Electron capture from hydrogen (n = 3) into O⁷⁺ (n = 16)

An electron in ℝ³ has H = −½Δ − 8/r_A − 1/r_B in atomic units, with A and B fixed R apart. In ξ = (r_A+r_B)/R and η = (r_B−r_A)/R, the level 17vπ of OH⁸⁺ has axial angular momentum m = 1, no node in ξ and 15 nodes in η, and 18wπ has one more in η (the names are those of the united atom). How close do their energies E come for 85 ≤ R ≤ 105?

Bounds are rounded outwards (lower ones down, upper ones up). Percentages and the tables' bounds on the gap come from the printed numbers.

A's n = 16 parabolic state with n₁ = 0, n₂ = 14 has E ≈ −1/8 − 1/R − 42/R² − 1842/R³, and B's n = 3 state with n₂ = 1 has E ≈ −1/18 − 8/R − 36/R² + 72/R³. To order 1/R these uncertified curves meet at 7/(5/72) = 101, and with all their terms at 97.0. Their combinations have 14 + 1 = 15 or 16 nodes in η.

With E = −2p²/R², 2r_Ar_B(H−E) is the sum of X = −∂(ξ²−1)∂ + 1/(ξ²−1) + p²(ξ²−1) − 9Rξ on ξ > 1 and Y = −∂(1−η²)∂ + 1/(1−η²) + p²(1−η²) − 7Rη on |η| < 1. Both levels use X's lowest eigenvalue α, with Y's 16th or 17th β. Those never coincide, so 17vπ and 18wπ can't cross. As α + β grows with p and vanishes at a level, the level is above a trial energy exactly when α + β > 0 there. On Laguerre and Legendre series, X and Y are diagonal plus a sum of squares. Dropping the squares beyond a cut gives exact floors under α and β, and zeroing the coefficients beyond it gives ceilings.
At R = 94.8 and p = 25.5, 17vπ has α ≤ −789 and β ≤ 788, so α + β ≤ −1, and 18wπ has α ≥ −789.1 and β ≥ 789.4, so α + β ≥ 0.3. In Y, 650.3(1−η²) − 663.6η crests at η = −0.51 with the value 819.6, 31.9 above 17vπ's β ≈ 787.7, so the electron has to tunnel from B to A.

At 94.8, cuts at N Laguerre and L Legendre terms give:
N | L | 17vπ | 18wπ | apart by at least | time
3 | 32 | [−0.229, −0.144] | [−0.210, −0.136] | overlap | 30 ms
3 | 35 | [−0.182, −0.144] | [−0.163, −0.141] | overlap | 40 ms
4 | 38 | [−0.1473, −0.1449] | [−0.1449, −0.1439] | overlap | 40 ms
4 | 41 | [−0.14526, −0.14510] | [−0.14463, −0.14449] | 0.00047 | 50 ms
4 | 45 | [−0.145155, −0.145130] | [−0.144551, −0.144520] | 0.000579 | 50 ms
5 | 45 | [−0.145132, −0.145130] | [−0.144523, −0.144521] | 0.000607 | 40 ms

From 85 to 105 the two trade places. The last column has each one's probability (uncertified) of being on B's side of the crest in Y's potential.
R | 17vπ | 18wπ | gap ≤ | on B
85 | [−0.1562, −0.1561] | [−0.1500, −0.1499] | 0.0063 | 0.92, 0.11
92 | [−0.1479, −0.1478] | [−0.1461, −0.1460] | 0.0019 | 0.90, 0.09
94 | [−0.14581, −0.14580] | [−0.14502, −0.14501] | 0.00080 | 0.72, 0.27
94.8 | [−0.1451309, −0.1451308] | [−0.1445213, −0.1445212] | 0.000610 | 0.42, 0.58
95.5 | [−0.14469, −0.14468] | [−0.14397, −0.14396] | 0.00073 | 0.15, 0.84
97 | [−0.1440, −0.1439] | [−0.1426, −0.1425] | 0.0015 | 0.02, 0.97
105 | [−0.1414, −0.1413] | [−0.1356, −0.1355] | 0.0059 | <0.01, >0.99

A table says nothing between its rows, but the product RE falls as R grows, by the virial theorem. So on a stretch [x, y] the gap is at least (y × 18wπ's floor at y − x × 17vπ's ceiling at x)/y. For instance,
on [101, 105], (101×0.1425 − 105×0.1356)/105 ≥ 0.00147;
on [98.7, 101], (98.7×0.1433 − 101×0.139)/101 ≥ 0.00103;
on [97.3, 98.7], (97.3×0.1438 − 98.7×0.141)/98.7 ≥ 0.000760;
on [94.82, 95.02], (94.82×0.14511 − 95.02×0.14436)/95.02 ≥ 0.000444;
on [94.62, 94.82], (94.62×0.14526 − 94.82×0.14451)/94.82 ≥ 0.000443;
on [94.39, 94.62], (94.39×0.14545 − 94.62×0.14465)/94.62 ≥ 0.000446;
on [88.9, 91.5], (88.9×0.1513 − 91.5×0.1463)/91.5 ≥ 0.000700;
on [85, 88.9], (85×0.1561 − 88.9×0.1477)/88.9 ≥ 0.00155.
17 stretches prove a gap of at least 0.000400, 30 stretches (2.5 s) prove 0.000550, and 68 stretches (5.0 s) prove 0.000600. So the least gap is in [0.000600, 0.000610], which fixes it to 1.7%; its top end is 1.1% of hydrogen's n = 3 binding energy.

The slopes of the two series differ by 7/R² − 12/R³ − 5742/R⁴ = 0.000694 at R = 94.8. With that, Landau–Zener theory (no bound) gives even odds of capture in one passage at the radial speed π(0.000610)²/(2 ln 2 × 0.000694) = 0.0012.